The fourth D level of four bosons on a centre of charge 4, by projecting the repulsion

Four identical spinless bosons of unit mass and charge −1 move around a fixed charge Z = 4. In the continuum and in atomic units, H = Σᵢ(pᵢ²/2 − 4/rᵢ) + Σᵢ<ⱼ 1/rᵢⱼ. The sector D has L = 2 and even parity, with multiplets at E₁ ≤ E₂ ≤ …. Enclose E₄.

Bounds and ranges are rounded outwards (lower ends down, upper ends up), with levels without repulsion and the blocks' levels rounded down. The shares kept and each step's gap come from the printed numbers.

Without repulsion the orbitals lie at −8/n², and D begins with 1s³3d at −24.889; 1s³4d at −24.5; 1s³5d at −24.32; 1s³6d at −24.223; 1s³7d at −24.164. So E₄ ≥ −24.223. As Z → ∞ the fourth level becomes 1s³6d. The hydrogenic Slater integrals of 1s³6d, in units of Z, are F⁰ = 5/8 for 1s²; F⁰ = 0.02776, G² = 2.212×10⁻⁴ for 1s6d.

For a projector P on pair functions, Cauchy–Schwarz gives 1/r₁₂ ≥ P(P r₁₂ P)⁻¹P (Bazley). With a single function this replaces ⟨1/r₁₂⟩ by 1/⟨r₁₂⟩. At Z = 4 the six pairs of 1s³6d D are:
pair | number | ⟨1/r₁₂⟩ | ⟨r₁₂⟩ | share kept
1s² S | 3 | F⁰ = 2.500 | 0.5469 | 73%
1s6d D | 3 | F⁰ + G²/5 = 0.1112 | 12.76 | 70%
Summed over pairs, that keeps 5.72 of a repulsion of 7.83.

Let P cover all pairs from 1s, 3d–6d, so that a boson outside this set feels no repulsion. Lower all omitted orbitals of each l to the first of them, written for instance ≥7d (Fox). This comparison Hamiltonian splits into blocks. The inner block, with all four in the set, has 290 states, starting at −18.570, −18.527, −18.414 and −17.950. The others have infinitely degenerate levels. Here are the lowest few, one for each symmetry of the core, which is named by its largest component:
1s³ S + ≥7d: −18.515 − 8/49 ≥ −18.679
1s² S + ≥2p, ≥2p: −14.172 − 8/4 − 8/4 ≥ −18.172
1s²4d D + ≥2s: −14.397 − 8/4 ≥ −16.397
The first undercuts −17.950, so E₄ ≥ −18.679.

Next we add hydrogenic shells or compact orbitals r^(l+j) exp(−8r), j = 0, 1, …, whose one-boson levels are also replaced by lower bounds. Compact (1,1) means one s and one p in all. At each step E₄ lies above the lesser of the two block columns, and below full CI in the same orbitals, all verified in interval arithmetic. Gaps are relative to 6.925, the best CI energy's rise above −24.223, and times leave out the integrals and the other moves.
step | added | states | inner block's fourth level | lowest other block | CI | gap | seconds | other moves tried, and their gaps
1 | 1s, 3d–6d | 290 | −17.950 | S + ≥7d at −18.679 | −15.604 | 44% | 0.2 | –
2 | 7d–8d | 1225 | −18.482 | S + ≥9d at −18.614 | −16.456 | 31% | 0.2 | compact (1,1): 31%
3 | compact (1,1) | 1623 | −17.856 | S + ≥9d at −17.988 | −16.740 | 18% | 0.3 | 9d–10d: 30%
4 | compact (2,2,1) | 3681 | −17.529 | S + ≥2p, ≥2p at −17.740 | −17.057 | 9.9% | 0.6 | 9d–10d: 17%
5 | 2p, 9d–10d | 9441 | −17.565 | S + ≥11d at −17.623 | −17.110 | 7.4% | 1.3 | compact (3,3,2,1): 7.5%
6 | compact (3,3,2,1) | 20480 | −17.443 | S + ≥11d at −17.501 | −17.239 | 3.8% | 3.4 | 11d–12d: 7.0%
7 | compact (5,4,3,2) | 43537 | −17.394 | S + ≥11d at −17.452 | −17.298 | 2.2% | 6.4 | 11d–12d: 3.4%
Step 2 moves the limiting block's ≥7d to ≥9d, worth 8(1/49 − 1/81) = 0.0645, and the bound, now set by S + ≥9d, gains 0.065. Step 5 moves the limiting block's ≥2p to ≥3p for two bosons, worth 8(1/4 − 1/9 + 1/4 − 1/9) = 2.22, and the bound, now set by S + ≥11d, gains 0.117. The block S + ≥11d still limits the last step. Further shells weren't added, within the limits set on the ladder. Thus −17.452 ≤ E₄ ≤ −17.298, from step 7.

These diagnostics are uncertified, and use unrounded values. The last CI state's repulsion of 6.10 comes mainly from the pair symmetries below. The fourth column is the share that the projection misses in each step's own CI state, or a dash if that has no such pairs. The last is how far the fourth inner level, whichever state that then is, falls if this symmetry's repulsion is dropped.
symmetry | pairs | repulsion | missed at steps 1–7 | fall
S | 2.99 | 5.92 | 27%, 27%, 6.7%, 2.7%, 2.7%, 1.8%, 1.4% | 6.62
D | 2.99 | 0.159 | 23%, 1.8%, 1.9%, 1.9%, 0.56%, 0.54%, 0.54% | 0.213
P° | 0.01 | 0.0135 | –, –, 21%, 7.1%, 6.5%, 3.4%, 2.6% | 0.0156
In all 0.083 is missed, 99% of it in S pairs, against a last gap of 0.154 that includes a drop of 0.058 to the block S + ≥11d. Traces aside, the CI state (in brackets, the inner block's) has 2.993 (2.994) s, 0.006 (0.006) p and 1.000 (1.000) d bosons, and in unscreened orbitals it includes 32% (39%) 1s³10d, 21% (21%) 1s³8d, 12% (11%) 1s³6d and 11% (7.4%) 1s³9d.

The D continuum starts at the lowest S level of three bosons, which a separate calculation puts in [−17.30, −17.29]. The bounds don't show that E₄ lies below the edge, but only that it's bound by at most 0.17. Step 7's other eigenvalues put E₁ in [−17.452, −17.345], E₂ in [−17.452, −17.321] and E₃ in [−17.452, −17.310]. With the inner block's next level in place of its fourth, the best step gives only E₅ ≥ −17.452, which proves no gap above E₄.

Beyond first order, Δ = E₄ + (109/72)Z² − 1.95841Z lies in [−1.064, −0.909]. Projection and CI at other charges give:
Z = 6 (1s, 3d–10d + 14 compact): E₄ in [−43.856, −43.669], Δ in [−1.107, −0.919]
Z = 10 (1s, 3d–8d + 25 compact): E₄ in [−132.951, −132.728], Δ in [−1.147, −0.923]